Do 6fσ and 6hσ cross in FBe¹²⁺?

An electron in ℝ³ has H = −½Δ − 9/r_A − 4/r_B in atomic units, with A and B fixed R apart. In ξ = (r_A+r_B)/R and η = (r_B−r_A)/R, the level 6fσ has axial angular momentum m = 0, 2 nodes in ξ and 3 nodes in η, and 6hσ has m = 0, no node in ξ and 5 nodes in η (the names are those of the united atom). Are their energies E(R) ever equal?

Bounds are rounded outwards (lower ones down, upper ones up). The column "apart by at least" and the percentage come from the printed bounds.

6fσ starts from charge 13's 6f as −169/72 − 0.1788R². 3sσ, 4pσ, 5dσ and 6fσ never cross, so at large R they end at −9/2 (n = 3 on A), −81/32 (n = 4 on A), −81/50 (n = 5 on A) and −9/8 (n = 6 on A), 6fσ with parabolic numbers n₁ = 2, n₂ = 3. There it is about −9/8 − 4/R − 4/R².
6hσ starts from charge 13's 6h as −169/72 − 0.04377R². The levels 1sσ, 2pσ, … differ only in η nodes and never cross. At large R the first 5 go to A's n = 1 to 4 and B's n = 1, so 6hσ ends at −2 on B, with n = 2 and parabolic numbers n₁ = 0, n₂ = 1. There it is about −2 − 9/R − 27/(4R²).
These series put 6fσ lower at small R and 6hσ lower at large R.

With E = −2p²/R², 2r_Ar_B(H−E) is the sum of X = −∂(ξ²−1)∂ + p²(ξ²−1) − 13Rξ on ξ > 1 and Y = −∂(1−η²)∂ + p²(1−η²) − 5Rη on |η| < 1. 6fσ pairs X's third eigenvalue α with Y's fourth β, and 6hσ the lowest with the sixth. As α + β grows with p and vanishes at the level, a level is above a trial energy exactly when its α + β > 0 there. On Laguerre and Legendre series, X and Y are diagonal plus a sum of squares. Dropping the squares beyond a cut gives exact floors under α and β, and zeroing the coefficients beyond it gives ceilings.
At R = 2 and p = 2.3, 6fσ has α ≤ −16.9 and β ≤ 15.7, so α + β ≤ −1.2; 6hσ has α ≥ −32.4 and β ≥ 33.0, so α + β ≥ 0.6. So 6fσ < −2(2.3/2)² < 6hσ.
At R = 3 and p = 3.5, 6fσ has α ≥ −19 and β ≥ 20, so α + β ≥ 1; 6hσ has α ≤ −39.5 and β ≤ 37.1, so α + β ≤ −2.4. So 6hσ < −2(3.5/3)² < 6fσ.
Hence they cross between 2 and 3. At 3, cuts at N Laguerre and L Legendre terms give:
N | L | 6hσ | 6fσ | apart by at least | time
4 | 7 | [−3.44, −2.88] | [−2.66, −2.57] | 0.22 | 6 ms
4 | 9 | [−3.129, −3.071] | [−2.623, −2.579] | 0.448 | 6 ms
5 | 11 | [−3.078, −3.076] | [−2.601, −2.599] | 0.475 | 6 ms

Bisecting [2, 3], with cuts that enclose each level to 1/30 of their difference before rounding:
R | 6fσ | 6hσ | lower | N, L (each the larger of the two levels')
2.5 | [−2.699, −2.698] | [−2.772, −2.770] | 6hσ | 5, 10
2.2 | [−2.76, −2.74] | [−2.64, −2.63] | 6fσ | 5, 10
2.4 | [−2.7167, −2.7165] | [−2.7210, −2.7209] | 6hσ | 6, 11
2.3 | [−2.735, −2.733] | [−2.677, −2.676] | 6fσ | 5, 10
2.35 | [−2.726, −2.725] | [−2.699, −2.698] | 6fσ | 5, 10
2.38 | [−2.7203, −2.7200] | [−2.7117, −2.7116] | 6fσ | 6, 11
2.39 | [−2.7184, −2.7183] | [−2.7163, −2.7162] | 6fσ | 6, 11
2.395 | [−2.7175, −2.7174] | [−2.7187, −2.7185] | 6hσ | 6, 11
A crossing lies in [2.39, 2.395], a range of 0.21%. The product RE falls as R grows, by the virial theorem, so the energy there is between 2.395×(−2.7175)/2.39 ≥ −2.724 and 2.39×(−2.7183)/2.395 ≤ −2.712, using long cuts for 6fσ's floor at 2.395 and its ceiling at 2.39.

There, uncertified, 6fσ has kinetic energy 2.29, ⟨ξ⟩ = 1.92 and ⟨η⟩ = −0.24 in its eigenfunctions of X and Y, and 6hσ has 3.83, 1.76 and −0.09, so the slopes differ by 1.54/2.39 ≈ 0.64. Both have m = 0, yet the non-crossing rule fails, because α is a further conserved quantity: about −17.2 for 6fσ and −34.5 for 6hσ.

Since RE falls, on a stretch [x, y] the difference 6fσ − 6hσ is at least (y × 6fσ's floor at y − x × 6hσ's ceiling at x)/y:
on [4.3, 6], (4.3×3.5 − 6×2.1)/6 ≥ 0.408;
on [3.3, 4.3], (3.3×3.2 − 4.3×2.4)/4.3 ≥ 0.0558;
on [3, 3.3], (3×3.07 − 3.3×2.54)/3.3 ≥ 0.250.
That excludes a crossing from 3 to 6.